The one-dimensional soft-Coulomb model of [B–He]³⁺

Four electrons on a continuous line repel by w(r) = 1/√(r² + 1), in atomic units. Fixed nuclei of charges 5 and 2 at x = −1.5 and 1.5 attract each with v(x) = −5/√((x + 1.5)² + 1) − 2/√((x − 1.5)² + 1). E is the lowest singlet, and E′ the lowest triplet. Nuclear repulsion is not included.

Bounds, including those on v and orbital energies, are rounded outwards (lower ones down, upper ones up). Gaps come from the printed numbers.

Cutting the line at ±9 with Neumann conditions can only lower E, and v ≥ −0.851 outside. With one, two, three or four electrons out there, their repulsion dropped and the rest bounded as below, the energy is at least −11.224 − 0.851 = −12.075, −8.712 − 2 × 0.851 = −10.414, −4.762 − 3 × 0.851 = −7.315 or −4 × 0.851 = −3.404. So a lower bound for |x| < 9 holds on the whole line, up to −12.075.

At the nuclei, v(−1.5) = −5 − 2/√10 = −5.632 and v(1.5) = −5/√10 − 2 = −3.581. Inside the cuts, orbitals 1 to 4 have energies of at least −4.762, −3.530, −2.980, −2.338. Dropping w gives E ≥ −2 × 4.762 − 2 × 3.530 = −16.584.

A preliminary trial state gives E ≤ −13.11. Bazley's inequality w ≥ P[P(w + c)⁻¹P]⁻¹P − c holds for any projection P and shift c > 0. If P keeps the orbital products with energy under the cutoff −13.11 + 6c, all others stay at or above −13.11, and a finite matrix gives the bound. Projected singly, the pairs in the orbitals (1,1,2,2), even or odd under exchange, would trade means for harmonic means:
pair | number | ⟨w⟩ | 1/⟨1/(w + 0.1)⟩ − 0.1
(1,1) even | 1 | 0.823 | 0.788
(1,2) odd | 3 | 0.611 − 0.071 ≈ 0.540 | 0.495
(1,2) even | 1 | 0.611 + 0.071 ≈ 0.682 | 0.605
(2,2) even | 1 | 0.624 | 0.529
First order is about −16.584 + 0.823 + 3 × 0.540 + 0.682 + 0.624 ≈ −12.835. The cutoff −12.51 keeps 50 singlets and gives −13.135. The best trial state's main configurations in the first eight orbitals have these uncertified weights.
orbitals | energy | in that matrix's lowest state | in the best trial state
(1,1,2,2) | −2 × 4.762 − 2 × 3.530 = −16.584 | 0.6970 | 0.6924
(1,1,2,3) | −2 × 4.762 − 3.530 − 2.980 = −16.034 | 0.2002 | 0.2029
(1,1,2,4) | −2 × 4.762 − 3.530 − 2.338 = −15.392 | 0.0779 | 0.0780
(1,2,2,3) | −4.762 − 2 × 3.530 − 2.980 = −14.802 | 0.0149 | 0.0153
(1,1,3,4) | −2 × 4.762 − 2.980 − 2.338 = −14.842 | 0.0027 | 0.0027
(1,2,3,3) | −4.762 − 3.530 − 2 × 2.980 = −14.252 | 0.0024 | 0.0027
(1,2,2,4) | −4.762 − 2 × 3.530 − 2.338 = −14.160 | 0.0010 | 0.0013
all others | – | 0.0039 | 0.0047

Rayleigh–Ritz with walls at ±9 gives upper bounds, and gaps are relative to w's effect, 3.46.
c | cutoff | Neumann states | lower | upper | gap | time
0.1 | −12.51 | 50 | −13.135 | −13.116 | 0.55% | 70 ms
0.3 | −11.31 | 122 | −13.1249 | −13.1184 | 0.19% | 90 ms
0.7 | −8.91 | 527 | −13.1204 | −13.1189 | 0.043% | 0.29 s
1 | −7.11 | 1266 | −13.11966 | −13.11910 | 0.016% | 1.3 s
So −13.11966 ≤ E ≤ −13.11910. Removing electrons in turn (the least spin is lowest, by Lieb–Mattis) leaves [B–He]⁴⁺ in [−11.22302, −11.22264], costing 1.89608 to 1.89702, then [B–He]⁵⁺ in [−8.71167, −8.71166], costing 2.51097 to 2.51136, then [B–He]⁶⁺ in [−4.76183, −4.76182], costing 3.94983 to 3.94985.

The same method encloses the other state.
state | bound without w (inside the cuts) | main orbitals and weight | lower | upper | minus E
lowest triplet | −16.034 | (1,1,2,3), 87% | −12.8306 | −12.8288 | [0.28850, 0.29086]

Moving the two nuclei gives:
distance | nuclear repulsion | that plus E | E′ − E
2 | 10w(2) = 4.4721 | [−9.7013, −9.6995] | [0.5554, 0.5592]
2.5 | 10w(2.5) = 3.7139 | [−9.8999, −9.8984] | [0.4238, 0.4271]
3 | 10w(3) = 3.162278 | [−9.95739, −9.95682] | [0.28850, 0.29086]
3.5 | 10w(3.5) = 2.7472 | [−9.9599, −9.9584] | [0.1719, 0.1771]
4.5 | 10w(4.5) = 2.1693 | [−9.9474, −9.9441] | [0.0372, 0.0442]
So along this path the total has a local minimum between 3 and 4.5.